Temple's bound for an excited level of He₄H₃¹⁰⁺ as a piece of the square lattice

Nuclei 1–7, of charges 1, 2, 2, 1, 2, 2, 1, are fixed in the xy plane at (0,1), (1,0), (1,1), (2,1), (3,1), (3,2) and (4,1), in units of 0.5. An electron in ℝ³, at distances r₁, …, r₇ from them, has H = −½Δ − 1/r₁ − 2/r₂ − 2/r₃ − 1/r₄ − 2/r₅ − 2/r₆ − 1/r₇ in atomic units. We enclose the lowest level E that transforms like x under C₂h, about the centroid, from a trial function's mean ⟨H⟩ and variance σ².

Bounds are rounded outwards (lower ones down, upper ones up), and gaps come from the printed numbers. Each basis's ⟨H⟩ and Eckart's numerator are rounded up, and ρ and Eckart's denominator down.

The point group C₂h makes the sites within {1,7}, {2,6} and {3,5} equivalent. The distances, which the sums use unrounded, are
site | to 1 | to 2 | to 3 | to 4 | to 5 | to 6 | to 7 | others' charge/distance, summed
1 | 0 | 0.707 | 0.5 | 1 | 1.5 | 1.58 | 2 | 10.9
2 | 0.707 | 0 | 0.5 | 0.707 | 1.12 | 1.41 | 1.58 | 10.7
3 | 0.5 | 0.5 | 0 | 0.5 | 1 | 1.12 | 1.5 | 12.5
4 | 1 | 0.707 | 0.5 | 0 | 0.5 | 0.707 | 1 | 15.7

All trial functions below have E's symmetry. If ρ is at most the next level of that symmetry, then ⟨(H−E)(H−ρ)⟩ ≥ 0, so E ≥ ⟨H⟩ − σ²/(ρ − ⟨H⟩) once ⟨H⟩ < ρ. Birman–Schwinger with N Sturmian shells on each of the 7 sites and a bounded tail certifies these floors under the first three such levels:
N | lowest | second | third | time
2 | −15.4 | −11.9 | −9.85 | 50 ms
4 | −12.7 | −9.25 | −6.45 | 50 ms
6 | −12.4 | −9.03 | −6.02 | 0.1 s
8 | −12.4 | −8.99 | −5.95 | 0.3 s
12 | −12.32 | −8.966 | −5.917 | 3.3 s
So take ρ = −8.97.

As a first trial function u, add up
−e^(−1.2rᵢ²) + 2e^(−6rᵢ²) + e^(−40rᵢ²) for i = 1, and its negative for i = 7;
e^(−1.2rᵢ²) + 7e^(−6rᵢ²) + 3e^(−40rᵢ²) for i = 2, and its negative for i = 6;
4e^(−1.2rᵢ²) + 10e^(−6rᵢ²) + 3e^(−40rᵢ²) for i = 3, and its negative for i = 5.
With T = −½Δ and V = T − H, normalized u has ⟨T⟩ = 6.05, ⟨V⟩ = 18.24, ‖Tu‖² = 76.0, 2⟨Tu,Vu⟩ = 298.7 and ⟨V²⟩ = 382.2. So ⟨H⟩ is in [−12.20, −12.19] and σ² = ‖Hu‖² − ⟨H⟩² ≈ 76.0 − 298.7 + 382.2 − 148.7, from unrounded integrals, is at most 10.9, which gives E ≥ −12.20 − 10.9/3.22 ≥ −15.6.

Now give each site Gaussians with exponents 0.12×2.5ʲ, j = 0–32 for s, 0–16 for p, 0–7 for d and 2–5 for f, and keep their combinations of that symmetry; the interval integrals take 64 s. Temple uses the Ritz vector, and Lehmann's bound is Temple's maximized over the basis, which grows in j or in angular momentum, whichever gives the smaller σ². The split is the percentage of σ² within 0.03 of a site, from 0.03 to 0.3, and beyond 0.3 (uncertified).
basis | size | ⟨H⟩ | σ² ≤ | split | Temple | Lehmann | its gap/(−E)
s, j≤4 | 15 | −12.07 | 18.1 | 35/53/12 | −18.0 | −17.1 | 41%
s, j≤7 | 24 | −12.23 | 8.13 | 73/20/7 | −14.8 | −14.4 | 18%
s, j≤11 | 36 | −12.240 | 2.43 | 51/29/20 | −12.99 | −12.89 | 5.3%
sp, j≤11 | 132 | −12.306 | 1.27 | 97/2/1 | −12.69 | −12.68 | 3.0%
sp, j≤16 | 187 | −12.3064 | 0.154 | 85/9/6 | −12.353 | −12.351 | 0.36%
sp, j≤21 | 202 | −12.3064 | 0.0366 | 37/40/23 | −12.318 | −12.317 | 0.086%
spd, j≤21 | 274 | −12.30678 | 0.0141 | 93/4/3 | −12.3111 | −12.3110 | 0.034%
spd, j≤26 | 289 | −12.306780 | 0.00239 | 58/24/18 | −12.30750 | −12.30745 | 0.0054%
spd, j≤32 | 307 | −12.306780 | 0.00115 | 12/50/38 | −12.30713 | −12.30709 | 0.0025%
spdf, j≤32 | 371 | −12.306787 | 0.000500 | 19/59/22 | −12.30694 | −12.30693 | 0.0012%
In the last row Temple's bound is 0.000500/3.34 ≈ 0.00015 under ⟨H⟩, and beats the Sturmian floor −12.32.

Raising the top exponent from 2861 to 279397 divides σ² by 8.2 and lifts Temple's bound by 0.34, while the unrounded ⟨H⟩ moves by 2×10⁻⁵. A missing cusp costs variance in proportion to (charge × ψ)² at the site. The best ψ has |ψ| = 0.64 at {1,7}, |ψ| = 1.4 at {2,6}, |ψ| = 1.7 at {3,5} and |ψ| < 0.0001 at {4}, which, counting every site, predicts shares of 2%, 40%, 58% and <1%; within 0.03 of the sites, the row sp, j≤11 has 2%, 40%, 58% and <1%.

Leaving out some of the 371 functions moves the two unrounded bounds as follows:
left out | ⟨H⟩ rises by | Lehmann falls by
j>11 | 1.6×10⁻⁵ | 0.36
exponents up to 0.3 | 4.7×10⁻⁷ | 2.5×10⁻⁶
p | 0.00080 | 0.029
d | 0.00016 | 0.0042
f | 7.0×10⁻⁶ | 0.00016
those on {1,7} | 0.0025 | 0.024
those on {2,6} | 0.051 | 0.086
those on {3,5} | 0.057 | 0.21
those on {4} | 7.9×10⁻⁵ | 0.0040

With ρ = −11.9 from N = 2, Temple's last gap would be 0.0012 in place of 0.00015. Lehmann's method with two levels under ρ = −5.92 gives E ≥ −12.30686. Its floor for the second level of this symmetry, with the second Ritz value, puts that level in [−8.959691, −8.959633], which is [3.34709, 3.34723] above E. By Eckart's inequality, at most (⟨H⟩ − E)/(ρ − E) ≤ 7.3×10⁻⁵/3.33 ≤ 2.2×10⁻⁵ of the last Ritz vector's squared norm lies outside the true state. Altogether −12.30686 ≤ E ≤ −12.306787.